Certifying the spin gap of a C₁₂H₁₀ non-Kekulé diradical with one pentagon and one hexagon in the Hubbard model

The molecule is C₁₂H₁₀, with the SMILES [CH2]c1cccc(C2=C[CH]C=C2)c1. Its 12 carbons, numbered in that order, have one π orbital each, and the 13 bonds are 1–2–…–11, 2–12, 6–12 and 7–11. The Hamiltonian is H = −t Σ hᵢⱼ + U Σ nᵢ↑nᵢ↓, where hᵢⱼ = Σσ (c†ᵢσ cⱼσ + h.c.) hops along a bond. Here t = 1 and U = 3, so energies are in units of t.

For 12 π electrons in this finite lattice model, E(S) is the lowest energy with total spin S. Which spin lies lowest, and by how much?

Bounds are rounded outwards (lower ones down, upper ones up). Gaps and ratios come from the rounded numbers.

The Hückel levels are −2.316, −1.954, −1.331, −1.115, −0.618, −0.461, 0, 0.931, 1.212, 1.618, 1.771 and 2.262, so 12 free electrons close a shell below a gap of 0.461. Atom by atom, the frontier orbitals are (0.09, 0.04, 0.29, 0.09, −0.24, −0.20, 0.50, 0.22, −0.40, −0.40, 0.22, −0.35) at −0.461 and (0.76, 0, −0.38, 0, 0.38, 0, 0, 0, 0, 0, 0, −0.38) at 0. The odd ring on atoms 7, 8, 9, 10 and 11 puts the graph outside Lieb's theorem. The table has the first four of the seven possible spins.

S | multiplets | free electrons | E(S) ≤ (Lanczos vector)
0 | 226,512 | −15.59 | −8.329
1 | 382,239 | −15.13 | −8.403
2 | 196,625 | −13.58 | −7.469
3 | 44,044 | −11.25 | −6.121

The trial states suggest Δ = E(0) − E(1) ≈ 0.074, but a positive lower bound on Δ needs a lower bound on E(0) above −8.403. We minimize ⟨H⟩ over moments for which ⟨A†B⟩ is a positive semidefinite matrix, and verify the dual solution in interval arithmetic. The sector enters as ⟨A†Z⟩ = 0 for Z = Σnᵢ − 12 and the total Sᶻ − S and S⁺, which annihilate a multiplet's top state. Moments are averaged over the symmetry (8↔11, 9↔10). Rung 0 draws A and B from 1, cᵢσ, nᵢ, nᵢ↑nᵢ↓, cᵢ↑cᵢ↓ and the spins Sᵢ, and each later rung adds a family, all together with adjoints, spin-rotated images and i ↔ j.

rung | added | moments | seconds | E(0) ≥ | E(1) ≥ | Δ ≥ | Δ ≤
0 | – | 354 and 648 | 1.2 | −15.056 | −15.048 | −6.653 | 6.719
1 | nᵢ↓cᵢ↑ on the 12 atoms | 496 and 932 | 2.1 | −9.681 | −9.333 | −1.278 | 1.004
2 | Sᶻᵢcⱼ↑ + S⁻ᵢcⱼ↓ on the 13 bonds | 1053 and 2086 | 12 | −8.977 | −8.846 | −0.574 | 0.517
3 | nᵢcⱼ↑ on the 13 bonds | 1939 and 3885 | 53 | −8.963 | −8.820 | −0.560 | 0.491

No rung proves Δ > 0: the last leaves 0.634 between the bounds on E(0), which is 8.6 times the expected gap. The differences of each rung's two lower bounds, −0.348, −0.131 and −0.143 from rung 1 on, are only estimates, and rungs 1, 2 and 3 have the sign opposite to the trial states'.

Fixing Sᶻ = 0 alone could never prove this order, since the triplet has such a component too. At rung 2 the bound with no condition on the spin is −8.991, against −8.977 for S = 0.

Some uncertified moments at rung 3, beside the symmetry-averaged trial states', are:

moment | S = 0, optimum | S = 0, trial | S = 1, optimum | S = 1, trial
⟨Sᶻ₁⟩ | 0.000 | 0.000 | 0.341 | 0.363
⟨Sᶻ₂⟩ | 0.000 | 0.000 | −0.059 | −0.096
⟨Sᶻ₃⟩ | 0.000 | 0.000 | 0.118 | 0.163
⟨Sᶻ₄⟩ | 0.000 | 0.000 | −0.027 | −0.081
⟨Sᶻ₅⟩ | 0.000 | 0.000 | 0.100 | 0.157
⟨Sᶻ₆⟩ | 0.000 | 0.000 | −0.015 | −0.081
⟨Sᶻ₇⟩ | 0.000 | 0.000 | 0.084 | 0.232
⟨Sᶻ₈⟩ | 0.000 | 0.000 | 0.083 | −0.044
⟨h₁₂⟩ | 1.030 | 0.990 | 0.967 | 0.997
⟨h₂₃⟩ | 0.960 | 0.978 | 0.980 | 0.962
⟨h₂,₁₂⟩ | 1.000 | 1.006 | 1.025 | 1.015
⟨h₃₄⟩ | 1.176 | 1.198 | 1.152 | 1.172
⟨h₄₅⟩ | 1.157 | 1.143 | 1.161 | 1.165
⟨h₅₆⟩ | 1.012 | 1.058 | 1.005 | 0.990
⟨h₆₇⟩ | 0.832 | 0.706 | 0.853 | 0.890
⟨h₆,₁₂⟩ | 1.076 | 1.127 | 1.039 | 1.049
electrons per orbital at −1.115 | 1.829 | 1.846 | 1.821 | 1.830
electrons per orbital at −0.618 | 1.480 | 1.014 | 1.458 | 1.790
electrons per orbital at −0.461 | 1.373 | 1.749 | 1.314 | 1.025
electrons per orbital at 0.000 | 0.947 | 1.000 | 0.994 | 1.000

For other values of U the first rungs give these lower bounds on Δ.

U | E(1) ≤ | E(0) ≤ | difference | rung 1 | rung 2
1 | −12.468 | −12.652 | −0.184 | −0.528 | −0.314
2 | −10.222 | −10.142 | 0.080 | −0.922 | −0.407
4 | −6.992 | −6.938 | 0.054 | −1.500 | −0.680
8 | −3.968 | −3.942 | 0.026 | −1.535 | −0.643
16 | −2.063 | −2.050 | 0.013 | −1.025 | −0.374